Effective mass along ∇x from the ground state's density, in an orthorhombic lattice with space group Pnma

In the infinite continuum, H = −∇² + (∇²√ρ)/√ρ has ground state √ρ, where

ρ = 1 + 0.6 C₁ + 0.35 C₂ + 0.5 C₃
C₁ = sin y sin z
C₂ = cos x cos z
C₃ = sin x sin y cos z

The coordinates are the phases of the reciprocal basis vectors, in which ∇² = ∂x² + 0.75∂y² + 1.25∂z². For small k along ∇x the lowest band is φ|k|². Bound φ = m/m*, which is also a mean-field condensate's superfluid fraction at this density.

Bounds are rounded outwards (lower ones down, upper ones up). Percentages come from the printed numbers.

For periodic u, the state √ρ exp(iκ(x + u)) has energy κ²J, where J = ⟨ρ|∇(x + u)|²⟩ is a mean over the cell. The best u is exact to order κ², so φ = min J. Subdividing the cell proves 0.14 ≤ ρ ≤ 1.86, so φ ≥ 0.14. By Cauchy–Schwarz, any conserved current also gives a lower bound. A uniform one gives φ ≥ 1/⟨1/ρ⟩ ≥ 0.80, and straight streamlines (Leggett) the mean of each line's harmonic mean, φ ≥ 0.92. At fixed x, ρ averages to 1, so no u(x) improves on φ ≤ 1.

Any u has a residual r = ∇·ρ∇(x + u), and correcting it would lower J by exactly ⟨r (−∇·ρ∇)⁻¹ r⟩. Replacing ρ there by its extremes puts the minimum between J − R/0.14 and J − R/1.86, where R = ⟨r (−∇²)⁻¹ r⟩. These 13 waves are needed, with −∇²f = tf:

wave | t | mean square
f₁ = sin x cos z | 2.25 | 1/4
f₂ = cos x sin y cos z | 3 | 1/8
f₃ = sin y | 0.75 | 1/2
f₄ = sin 2x | 4 | 1/2
f₅ = cos 2x sin y | 4.75 | 1/4
f₆ = sin y cos 2z | 5.75 | 1/4
f₇ = cos x sin 2z | 6 | 1/4
f₈ = sin x sin y sin 2z | 6.75 | 1/8
f₉ = sin 2x cos 2y | 7 | 1/4
f₁₀ = sin 2x cos 2z | 9 | 1/4
f₁₁ = cos x cos 2y sin 2z | 9 | 1/8
f₁₂ = cos 2x sin y cos 2z | 9.75 | 1/8
f₁₃ = sin 2x cos 2y cos 2z | 12 | 1/8

∇x·∇C₁ = 0, ∇x·∇C₂ = −f₁ and ∇x·∇C₃ = f₂. So u = 0 has r = −0.35 f₁ + 0.5 f₂ and R = 0.35²×(1/4)/2.25 + 0.5²×(1/8)/3 ≈ 0.02403, giving 0.828 ≤ φ ≤ 0.988, which gains nothing from below. Next vary u in f₁ and f₂.

−∇·(C₁∇f₁) = (7/4) f₈
−∇·(C₂∇f₁) = (1/2) f₄ + (9/8) f₁₀
−∇·(C₃∇f₁) = −(1/2) f₅ + (5/8) f₆ − (9/8) f₁₂
−∇·(C₁∇f₂) = (7/8) f₇ − (5/4) f₁₁
−∇·(C₂∇f₂) = (3/16) f₃ + (11/16) f₅ + (13/16) f₆ + (21/16) f₁₂
−∇·(C₃∇f₂) = (1/4) f₄ − (7/16) f₉ + (9/16) f₁₀ − (3/4) f₁₃

With coefficients c₁ and c₂, J = 1 + 0.175 c₁ − 0.125 c₂ + 0.5625 c₁² + 0.375 c₂². Near its minimum, u = −0.16 f₁ + 0.17 f₂ has J ≈ 0.9760 and
r = 0.01 f₁ − 0.01 f₂ − 0.01115625 f₃ + 0.00675 f₄ − 0.08090625 f₅ + 0.00165625 f₆ − 0.08925 f₇ + 0.168 f₈ + 0.0371875 f₉ + 0.0151875 f₁₀ + 0.1275 f₁₁ − 0.16809375 f₁₂ + 0.06375 f₁₃.
Then R ≈ 0.00199 (its largest parts being 26% from f₈, 18% from f₁₂ and 17% from f₅), so 0.961 ≤ φ ≤ 0.975. The best u has the symmetry of ∇x·∇ρ, and all such waves up to a cutoff give:

symmetrized waves in u | J ≤ | φ ≥ | φ ≤ | width/(1 − φ) | time
4 with t ≤ 3 | 0.976 | 0.962 | 0.975 | 49% | 0.8 ms
9 with t ≤ 5.25 | 0.976 | 0.964 | 0.975 | 42% | 0.6 ms
20 with t ≤ 9.75 | 0.9740 | 0.9721 | 0.9738 | 6.4% | 1 ms
45 with t ≤ 17 | 0.97369 | 0.97316 | 0.97365 | 1.9% | 1 ms
100 with t ≤ 30 | 0.973595 | 0.973536 | 0.973591 | 0.21% | 3 ms
222 with t ≤ 52 | 0.9735832 | 0.9735772 | 0.9735828 | 0.021% | 5 ms
491 with t ≤ 89 | 0.97358190 | 0.97358164 | 0.97358188 | 0.00091% | 12 ms

So 1.02713497 ≤ m*/m ≤ 1.02713523. Second order in ρ − 1 gives 1 − 0.02403, which is provably too high, by about 9.0% of 1 − φ. Along ∇y, φ lies in [0.9550, 0.9551], so that direction is heavier. Along ∇z, φ lies in [0.9037, 0.9038], so that direction is heavier.

Changing the modulation gives:

ρ | second order | certified φ
1 + 0.3 C₁ + 0.175 C₂ + 0.25 C₃ | 0.9940 | [0.9938, 0.9939]
1 + 0.35 C₂ + 0.5 C₃ | 0.9760 | [0.9750, 0.9751]
1 + 0.6 C₁ + 0.5 C₃ | 0.9896 | [0.9886, 0.9887]
1 + 0.6 C₁ + 0.35 C₂ | 0.9864 | [0.9855, 0.9856]